Ground-state phase diagram of the hard-core lattice gas on the star lattice

The infinite star lattice has sites (0,−5), (−5,0), (5,0), (3,1), (1,3), (0,5), repeated with periods (4,4) and (−4,8), with metric R² = x² + xy + y². Each site has an occupation n = 0 or 1, and H = Σ V nᵢnⱼ − Σ μ nᵢ, counting each pair once, with couplings labelled by symmetry class. No two particles may form a pair of class 1, 2 or 3.

class | R² | example | pairs per site
1 | 3 | (5,0) to (3,1) | 1
2 | 4 | (3,1) to (1,3) | 1/2
3 | 13 | (5,0) to (1,3) | 2
4 | 25 | (5,0) to (0,5) | 1
5 | 27 | (7,0) to (1,3) | 1

Bound the ground-state energy per site, E₀, for all real V₄, V₅ and μ.

With spatial averages θ = ⟨n⟩ and P = ⟨nᵢnⱼ⟩, the energy per site is E = −μθ + V₄P₄ + V₅P₅. An inequality that holds in every state of a small cluster can be averaged over all the cluster's symmetry images. That makes it a linear constraint on these moments in any configuration, periodic or not. Below, a, b, c, … are the values on a cluster's sites, in order, and brackets give the classes of their pairs.

On the pair a (5,0), b (0,5) [in class 4], L₁ = ⟨b(1−a)⟩ = θ − P₄ ≥ 0.
On (7,0), (1,3) [in class 5], L₂ = ⟨b(1−a)⟩ = θ − P₅ ≥ 0.
On the 5-site cluster a (4,−1), b (5,0), c (7,0), d (3,1), e (1,3) [ab, ac, ad, ae, bc, bd, be, cd, de excluded; ce in class 5], the integer N = a+b+c+d+e has ⟨N⟩ = 5θ and ⟨N²⟩ = 5θ + 2P₅, so (N−1)(N−2) ≥ 0 gives L₃ = 1 − 5θ + P₅ ≥ 0.
On a (4,−3), b (4,−1), c (5,0), d (7,0), e (3,1), f (1,3) [ab, ac, ae, bc, bd, be, bf, cd, ce, cf, de, ef excluded; ad, af, df in 5], N = a+b+c+d+e+f has ⟨N⟩ = 6θ and ⟨N²⟩ = 6θ + 6P₅, so (N−1)(N−2) ≥ 0 gives L₄ = 1 − 6θ + 3P₅ ≥ 0.
On a (1,−4), b (−1,−3), c (−3,−1), d (4,−1), e (−4,1), f (3,1), g (−4,3), k (1,3), l (−3,4), m (−1,4), add these lines, whose means follow the arrows:
  a + d + g + l − 2(c + k) → 0
  2(cl + gk) + ae + dm → 6P₄
  −2em − 3(bg + fl) − 4ad → −12P₅
  2ck − (al + dg) → 0, in a further class 8′, with R² = 48
Over 60 allowed states the least sum is −2, so L₅ = 1 + 3P₄ − 6P₅ ≥ 0.
On a (1,−4), b (−1,−3), c (−3,−1), d (4,−1), e (−5,0), f (−4,1), g (3,1), k (−4,3), l (1,3), m (−3,4), o (−1,4), p (−5,5), r (0,5), add:
  2(k + m + p) − 2(b + g) → 2θ
  −2(af + do + ep + pr) − 4(cm + kl) → −16P₄
  2(bk + fo + gm) → 6P₅
  2(ag + bd) − 2(bm + gk) → 0, in a further class 7, with R² = 39
  2bg − (am + dk) → 0, in class 8′
Over 136 allowed states the least sum is −2, so L₆ = 1 + θ − 8P₄ + 3P₅ ≥ 0.
On a (5,−5), b (1,−4), c (3,−4), d (4,−3), e (−3,−1), f (4,−1), g (5,0), k (7,0), l (−4,1), m (3,1), o (1,3), p (−3,4), r (−1,4), s (0,5), add:
  a + c + r + s − (f + m) − 2(d + g + o) → −4θ
  −(ag + gs) − 2(bl + cm + ep + fr) → −10P₄
  2(dk + do + ko) + bf + ce + lr + mp → 10P₅
  2(de + lo) + bm + fp − (co + dr) − 2(ak + ks) → 0, in class 7
  2(bg + gp) + ae + ls − (ao + ds) − 2(ck + kr) → 0, in a further class 8, with R² = 48
Over 206 allowed states the least sum is −2, so L₇ = 1 − 2θ − 5P₄ + 5P₅ ≥ 0.
On a (1,−4), b (3,−4), c (−1,−3), d (4,−3), e (−3,−1), f (4,−1), g (5,0), k (−4,1), l (3,1), m (−4,3), o (1,3), p (−3,4), r (−1,4), s (−5,5), t (0,5), add:
  −(a + c + d + k) − 2(f + m) − 3(g + s) − 4(l + o + p + r) − 6t → −36θ
  3(gt + st) + ak + cd − (fr + mo) → 6P₄
  ft + mt − (bg + es) → 0, in a further class 6, with R² = 28
  al + am + bk + cf + cp + de − (fp + lm) − 2(dr + ko) → 0, in class 7
Over 220 allowed states the least sum is −8, so L₈ = 4 − 18θ + 3P₄ ≥ 0.
On a (5,−5), b (1,−4), c (3,−4), d (−1,−3), e (4,−3), f (−3,−1), g (4,−1), k (5,0), l (7,0), m (−4,1), o (3,1), p (−4,3), r (1,3), s (−3,4), t (−1,4), u (0,5), add:
  −(g + o) → −2θ
  −(ak + co + gt + ku) − 2(bm + de + fs + pr) → −12P₄
  2er + bg + cf + el + lr + mt + os → 8P₅
  bo + gs − (al + lu) → 0, in class 7
  af + mu − (cl + lt) → 0, in class 8
Over 324 allowed states the least sum is −2, so L₉ = 1 − θ − 6P₄ + 4P₅ ≥ 0.

These, with the obvious P₄ ≥ 0 and P₅ ≥ 0, enclose a polytope with 12 vertices. As E is linear, its least value at a vertex bounds E₀ from below.

vertex | k with Lₖ = 0 | θ | P₄ | P₅ | E
I | 4 | 1/6 | 0 | 0 | −μ/6
II | 1, 2 | 0 | 0 | 0 | 0
III | 3, 4, 8 | 2/9 | 0 | 1/9 | (V₅ − 2μ)/9
IV | 2, 5 | 1/6 | 0 | 1/6 | (V₅ − μ)/6
V | 1, 2, 3, 6 | 1/4 | 1/4 | 1/4 | (V₄ + V₅ − μ)/4
VI | 2, 3, 5, 8 | 1/4 | 1/6 | 1/4 | (2V₄ + 3V₅ − 3μ)/12
VII | 4, 7 | 1/6 | 2/15 | 0 | (4V₄ − 5μ)/30
VIII | 5, 8 | 2/9 | 0 | 1/6 | (3V₅ − 4μ)/18
IX | 1, 6, 7, 9 | 1/7 | 1/7 | 0 | (V₄ − μ)/7
X | 3, 4, 6 | 2/9 | 7/36 | 1/9 | (7V₄ + 4V₅ − 8μ)/36
XI | 4, 6, 9 | 4/21 | 1/6 | 1/21 | (7V₄ + 2V₅ − 8μ)/42
XII | 4, 7, 9 | 7/39 | 2/13 | 1/39 | (6V₄ + V₅ − 7μ)/39

Periodic structures realize these:
I: particles only where x + 2y ≡ 4 mod 6 (6-site cell).
II: the empty lattice.
III: particles only where 8x + y ≡ 1, 11 mod 18 (18-site cell).
IV: particles only at (3,1), (−3,4), (0,7), with periods (12,0), (0,12) (18-site cell).
V: particles only at (−1,−3), (4,−3), (7,0), (−4,3), (1,3), (1,8), with periods (8,8), (−8,16) (24-site cell).
VI: particles only where 4x − y ≡ 1, 5, 19, 23, 28, 44 mod 48 (24-site cell).
VII: particles only where 11x + y ≡ 1, 11, 26 mod 30 (30-site cell).
VIII: particles only at (0,−5), (4,−3), (−8,−1), (7,0), (−4,1), (1,3), (9,4), (−1,9), with periods (16,−8), (4,16) (36-site cell).
IX: particles only at (7,−7), (−8,−3), (−4,3), (1,3), (11,4), (1,8), with periods (20,−4), (4,16) (42-site cell).

No structure was found for X, XI or XII, so the bounds do not meet everywhere. At μ = 1, V₄ = −2, V₅ = 2, for example, XII and VII give −17/39 ≤ E₀ ≤ −13/30, a gap of 0.43% of the range of the realized vertices' energies, −13/30 to 1/6. A realized vertex is a ground state wherever no adjacent vertex (in brackets) is lower, for example:
III: μ ≥ 2V₅ (I), 6V₄ + 5V₅ ≥ μ (VI), V₅ ≥ 0 (VIII), V₄ ≥ 0 (X).
IV: μ ≥ V₅ (II), 2V₄ + V₅ ≥ μ (VI), μ ≤ 0 (VIII).
V: μ ≥ V₄ + V₅ (II), V₄ ≤ 0 (VI), 3μ ≥ 3V₄ + 7V₅ (IX), μ ≥ 2V₄ + 5V₅ (X).
VI: μ ≥ 6V₄ + 5V₅ (III), μ ≥ 2V₄ + V₅ (IV), V₄ ≥ 0 (V), μ ≥ 6V₄ + 3V₅ (VIII).
VII: V₄ ≤ 0 (I), 2V₄ + 5μ ≥ 0 (IX), 8V₄ + 10V₅ ≥ 5μ (XII).
VIII: V₅ ≤ 0 (III), μ ≥ 0 (IV), 6V₄ + 3V₅ ≥ μ (VI).
IX: μ ≥ V₄ (II), 3V₄ + 7V₅ ≥ 3μ (V), 2V₄ + 5μ ≤ 0 (VII), V₄ + 2V₅ ≥ 2μ (XI), 3V₄ + 7V₅ ≥ 10μ (XII).

The last table starts from the box in which each moment has its own range, and admits the Lₖ by cluster size. It counts the region's vertices and those that a structure realizes. The searches whose results were kept took 0.3 s, with candidate clusters and inequalities already listed.

inequalities | vertices | realized | relative volume
none | 8 | 1 | 317
up to 2 sites | 5 | 1 | 106
up to 5 sites | 5 | 2 | 1.19
up to 6 sites | 7 | 4 | 1.07
up to 10 sites | 9 | 6 | 1.02
up to 13 sites | 10 | 7 | 1.006
up to 14 sites | 11 | 8 | 1.005
up to 15 sites | 11 | 9 | 1.0001
up to 16 sites | 12 | 9 | 1.0000